Classical Heisenberg spins on the three-layer fcc(100) film, with J₁, J₁′, J₁″, J₂ and J₂′

The infinite three-layer fcc(100) film consists of the integer points (x, y, z) with x + y + z even and z = 0, 2 (type A) or 1 (type B), with metric R² = x² + y² + z². Each site has a classical unit vector S in three dimensions, and H = Σ J Sᵢ·Sⱼ, counting each pair once, with couplings labelled by symmetry class.

class | R² | example | pairs per site
1 | 2 | (0,0,0) to (1,0,1), A–B | 8/3
1′ | 2 | (0,0,0) to (1,1,0), A–A | 4/3
1″ | 2 | (1,0,1) to (0,1,1), B–B | 2/3
2 | 4 | (0,0,0) to (2,0,0), A–A, Δz = 0 | 4/3
2′ | 4 | (−1,0,1) to (1,0,1), B–B | 2/3

Bound the ground-state energy per site, E₀, for (J₁, J₁′, J₁″, J₂, J₂′) = (12, 9, 6, 1, 2), (−8, −5, 9, 3, 3), (−8, 8, 2, 1, 6) and (−5, 1, 4, 3, 1).

Decimal bounds are rounded outwards (lower ones down, upper ones up). Gaps come from the printed bounds.

The Luttinger–Tisza method relaxes |S| = 1 on every site to ⟨|S|²⟩ = 1 on average. The energy is then a quadratic form in Fourier modes, so E₀ ≥ min λ(k), where λ is the lowest eigenvalue of Λ = ½ Σ J e^(ik·r), summed over the separations r from one sublattice to another. Here k·r = ux + vy, and the sublattices are those of (0,0,0), (0,0,2) and (1,0,1). The nonzero upper entries are
Λ₁₁ = Λ₂₂ = 2J₁′ cos u cos v + J₂(cos 2u + cos 2v)
Λ₁₃ = Λ₂₃ = J₁(cos u + cos v)
Λ₃₃ = 2J₁″ cos u cos v + J₂′(cos 2u + cos 2v)

Symmetric points of the zone, with some exact eigenvalues, are:
k₁ = (0°, 0°): 2J₁′ + 2J₂, and two more
k₂ = (180°, 0°): 2J₂ − 2J₁′ (×2), 2J₂′ − 2J₁″
k₃ = (90°, 90°): −2J₂′, −2J₂ (×2)

For (12, 9, 6, 1, 2), in terms of each class's mean C = ⟨Sᵢ·Sⱼ⟩, the energy per site is E = 32C₁ + 12C₁′ + 4C₁″ + (4/3)C₂ + (4/3)C₂′ ≥ −152/3. A squared sum of the spins a, b, c, … of a cluster is never negative, and averaging it over the cluster's symmetry images constrains these means. Brackets give the classes of its pairs. Elaborate squares can do better than simple ones, but are listed only where they match the best bound from λ.
On the regular tetrahedron a (0,0,0), b (1,1,0), c (1,0,1), d (0,1,1) [ac, ad, bc, bd in class 1; ab in 1′; cd in 1″], ⟨|a + b + c + d|²⟩ = 4 + 8C₁ + 2C₁′ + 2C₁″, so L₁ = 2 + 4C₁ + C₁′ + C₁″ ≥ 0.
On the 5-site cluster a (1,−1,0), b (0,0,0), c (2,0,0), d (1,1,0), e (1,0,1) [ae, be, ce, de in 1; ab, ac, bd, cd in 1′; ad, bc in 2], L₂ = ⟨|a + b + c + d + e|²⟩ = 5 + 8C₁ + 8C₁′ + 4C₂ ≥ 0.
On the square a (0,−1,1), b (−1,0,1), c (1,0,1), d (0,1,1) [ab, ac, bd, cd in 1″; ad, bc in 2′], ⟨|a − b − c + d|²⟩ = 4 − 8C₁″ + 4C₂′, so L₃ = 1 − 2C₁″ + C₂′ ≥ 0. So E + 58/3 = (20/3)L₁ + (2/3)L₂ + (4/3)L₃ + (4/3)(1 − C₂) ≥ 0.
In floating point, λ = −16, −16, −4 at the symmetric points. The least found is −17.3117, at k = (70°, 0°). A grid of N steps along each reciprocal period misses at most B(2π/N)²/8, where B sums bounds on Λ's second derivatives in those phases. With B = 44, the grids N = 8, 64, 8192 (refined only where needed, in interval arithmetic) have the least λ = −16.9706, −17.3067, −17.3117, and so prove E₀ ≥ −20.4, −17.360, −17.3118, in 0.4 s. The eigenvector there would need |S|² = (0.72, 0.72, 1.56) on the sublattices.
Lyons and Kaplan fix ⟨|S|²⟩ on each type of site, so a shift of Λ’s diagonal that sums to zero costs unit spins nothing. Adding −20/23 on A and 40/23 on B lifts the least λ to −16.8696, at k₂. With B = 44, the grid N = 8192 has the least λ = −16.86957, and so proves E₀ ≥ −16.8696.
Coplanar spins at azimuth k·r + φ on the site at r (one φ for each sublattice), with k = (90°, 0°), φ = (0°, 0°, 180°), all at polar angle 90° (as whenever none is given), have C = (−1/2, 0, 0, 0, 0) and E = −16. Noncoplanar spins, optimized in the 30-site cell with periods (2,0,0), (0,10,0) (directions not listed), have C = (−0.47263, −0.31741, 0.30902, 0.52834, 0.09549) and E ≤ −16.8652. So −16.8696 ≤ E₀ ≤ −16.8652. Relative to the size of the upper bound, the gaps were 200% (bonds), 15% (squares), 2.6% (Luttinger–Tisza) and 0.026% (Lyons–Kaplan).

For (−8, −5, 9, 3, 3), E = −(64/3)C₁ − (20/3)C₁′ + 6C₁″ + 4C₂ + 2C₂′ ≥ −40.
On (0,0,0), (−1,0,1), (1,0,1) [ab, ac in 1; bc in 2′], ⟨|2a − b − c|²⟩ = 6 − 8C₁ + 2C₂′, so L₄ = 3 − 4C₁ + C₂′ ≥ 0.
On the square a (1,−1,0), b (0,0,0), c (2,0,0), d (1,1,0) [ab, ac, bd, cd in 1′; ad, bc in 2], ⟨|b + c − a − d|²⟩ = 4 − 8C₁′ + 4C₂, so L₅ = 1 − 2C₁′ + C₂ ≥ 0.
On the sites of L₁, ⟨|a + b − c − d|²⟩ = 4 − 8C₁ + 2C₁′ + 2C₁″, so L₆ = 2 − 4C₁ + C₁′ + C₁″ ≥ 0.
On the tetrahedron a (0,0,0), b (−1,0,1), c (1,0,1), d (0,1,1) [ab, ac, ad in 1; bd, cd in 1″; bc in 2′], L₇ = ⟨|b + c + d − 2a|²⟩ = 7 − 12C₁ + 4C₁″ + 2C₂′ ≥ 0. So E + 152/9 = (2/9)L₄ + (41/9)L₅ + (22/9)L₆ + (8/9)L₇ + (5/9)(1 − C₂) ≥ 0.
Here λ = −16.6083, −12, −6 at the symmetric points. The least found is −16.6083, at k₁. With B = 46, the grids N = 8, 64, 8192 each have the least λ = −16.60827, and so prove E₀ ≥ −20.2, −16.664, −16.6083. The eigenvector at (0°, 0°) would need |S|² = (1.1446, 1.1446, 0.7108) on the sublattices.
Adding 29/14 on A and −29/7 on B lifts the least λ to −16.1485, at k₁. With B = 46, the grid N = 8192 has the least λ = −16.1485, and so proves E₀ ≥ −16.1486, in 0.2 s.
Coplanar spins with k = (−19.7°, −19.7°), φ = (0°, 0°, 0°) have C = (0.94147, 0.88637, 0.88637, 0.77273, 0.77273) and E ≤ −16.0392. Coplanar spins with k = (180°, 0°), φ = (0°, 180°, 180°) and polar angles (0°, 0°, 27.3°) have C = (0.888617, 1, 0.579281, 1, 1) and E ≤ −16.1481. So −16.1486 ≤ E₀ ≤ −16.1481. The gaps were 148% (bonds), 4.6% (squares), 2.8% (Luttinger–Tisza) and 0.0031% (Lyons–Kaplan).

For (−8, 8, 2, 1, 6), E = −(64/3)C₁ + (32/3)C₁′ + (4/3)C₁″ + (4/3)C₂ + 4C₂′ ≥ −116/3.
On a (0,0,0), b (0,−1,1), c (−1,0,1), d (1,0,1), e (0,1,1) [ab, ac, ad, ae in 1; bc, bd, ce, de in 1″; be, cd in 2′], L₈ = ⟨|b + c + d + e − a|²⟩ = 5 − 8C₁ + 8C₁″ + 4C₂′ ≥ 0.
On the sites of L₂, L₉ = ⟨|a + b + c + d − e|²⟩ = 5 − 8C₁ + 8C₁′ + 4C₂ ≥ 0. So E + 86/5 = (34/15)L₃ + (12/5)L₆ + (13/30)L₈ + (31/30)L₉ + (14/5)(1 − C₂) ≥ 0.
Here λ = −5.6495, −14, −12 at the symmetric points. The least found is −14, at k₂. With B = 44, the grids N = 8, 64, 8192 each have the least λ = −14, and so prove E₀ ≥ −17.4, −14.054, −14.0001.
Adding 9/25 on A and −18/25 on B lifts the least λ to −13.6425, at k = (68°, 68°). With B = 44, the grid N = 8192 has the least λ = −13.64245, and so proves E₀ ≥ −13.6425. The eigenvector there would need |S|² = (0.37, 0.37, 2.26) on the sublattices.
Coplanar spins with k = (97.2°, 0°), φ = (0°, 0°, 0°) have C = (0.437333, −0.125333, −0.125333, 0.015708, 0.015708) and E ≤ −10.7499. Noncoplanar spins, optimized in the 30-site cell with periods (2,2,0), (−4,6,0) (directions not listed), have C = (0.109826, −0.861626, 0.095492, 0.771499, −0.809017) and E ≤ −13.6137. So −13.6425 ≤ E₀ ≤ −13.6137. The gaps were 184% (bonds), 26% (squares), 2.8% (Luttinger–Tisza) and 0.21% (Lyons–Kaplan).

For (−5, 1, 4, 3, 1), E = −(40/3)C₁ + (4/3)C₁′ + (8/3)C₁″ + 4C₂ + (2/3)C₂′ ≥ −22.
On the sites of L₄, L₁₀ = ⟨|b + c − a|²⟩ = 3 − 4C₁ + 2C₂′ ≥ 0.
On the sites of L₂, ⟨|a + b + c + d − 2e|²⟩ = 8 − 16C₁ + 8C₁′ + 4C₂, so L₁₁ = 2 − 4C₁ + 2C₁′ + C₂ ≥ 0.
On the sites of L₈, ⟨|b + c + d + e − 2a|²⟩ = 8 − 16C₁ + 8C₁″ + 4C₂′, so L₁₂ = 2 − 4C₁ + 2C₁″ + C₂′ ≥ 0.
On a (0,0,0), b (2,0,0), c (0,2,0), d (1,0,1), e (0,1,1) [ad, ae, bd, ce in 1; de in 1″; ab, ac in 2; be, cd in a further class 3, with R² = 6; bc in a further class 4′, with R² = 8], ⟨|2a + b + c − d − e|²⟩ = 8 − 12C₁ + 2C₁″ + 8C₂ − 4C₃ + 2C₄′, so 4 − 6C₁ + C₁″ + 4C₂ − 2C₃ + C₄′ ≥ 0. On a (0,0,0), b (2,0,0), c (0,2,0), d (2,2,0), e (0,1,1), f (2,1,1) [ae, bf, ce, df in 1; ab, ac, bd, cd in 2; ef in 2′; af, be, cf, de in 3; ad, bc in 4′], ⟨|a − b + c − d − e + f|²⟩ = 6 − 8C₁ − 2C₂′ + 8C₃ − 4C₄′, so 3 − 4C₁ − C₂′ + 4C₃ − 2C₄′ ≥ 0. Adding these two with weights 2 and 1 cancels C₃ and C₄′ and leaves L₁₃ = 11 − 16C₁ + 2C₁″ + 8C₂ − C₂′ ≥ 0. So E + 8 = (1/12)L₁₀ + (2/3)L₁₁ + (11/12)L₁₂ + (5/12)L₁₃ ≥ 0.
Here λ = −5.1774, −6, −6 at the symmetric points. The least found is −8.0394, at k = (58.6°, 58.6°). That is weaker than the bound so far. The eigenvector there would need |S|² = (0.92, 0.92, 1.16) on the sublattices.
Adding −1/2 on A and 1 on B lifts the least λ to −8, at k = (60°, 60°).
Coplanar spins with k = (60°, 60°), φ = (0°, 0°, 0°) have C = (1/2, 1/4, 1/4, −1/2, −1/2) and E = −8. So E₀ = −8. The gaps were 175% (bonds) and 0 (squares).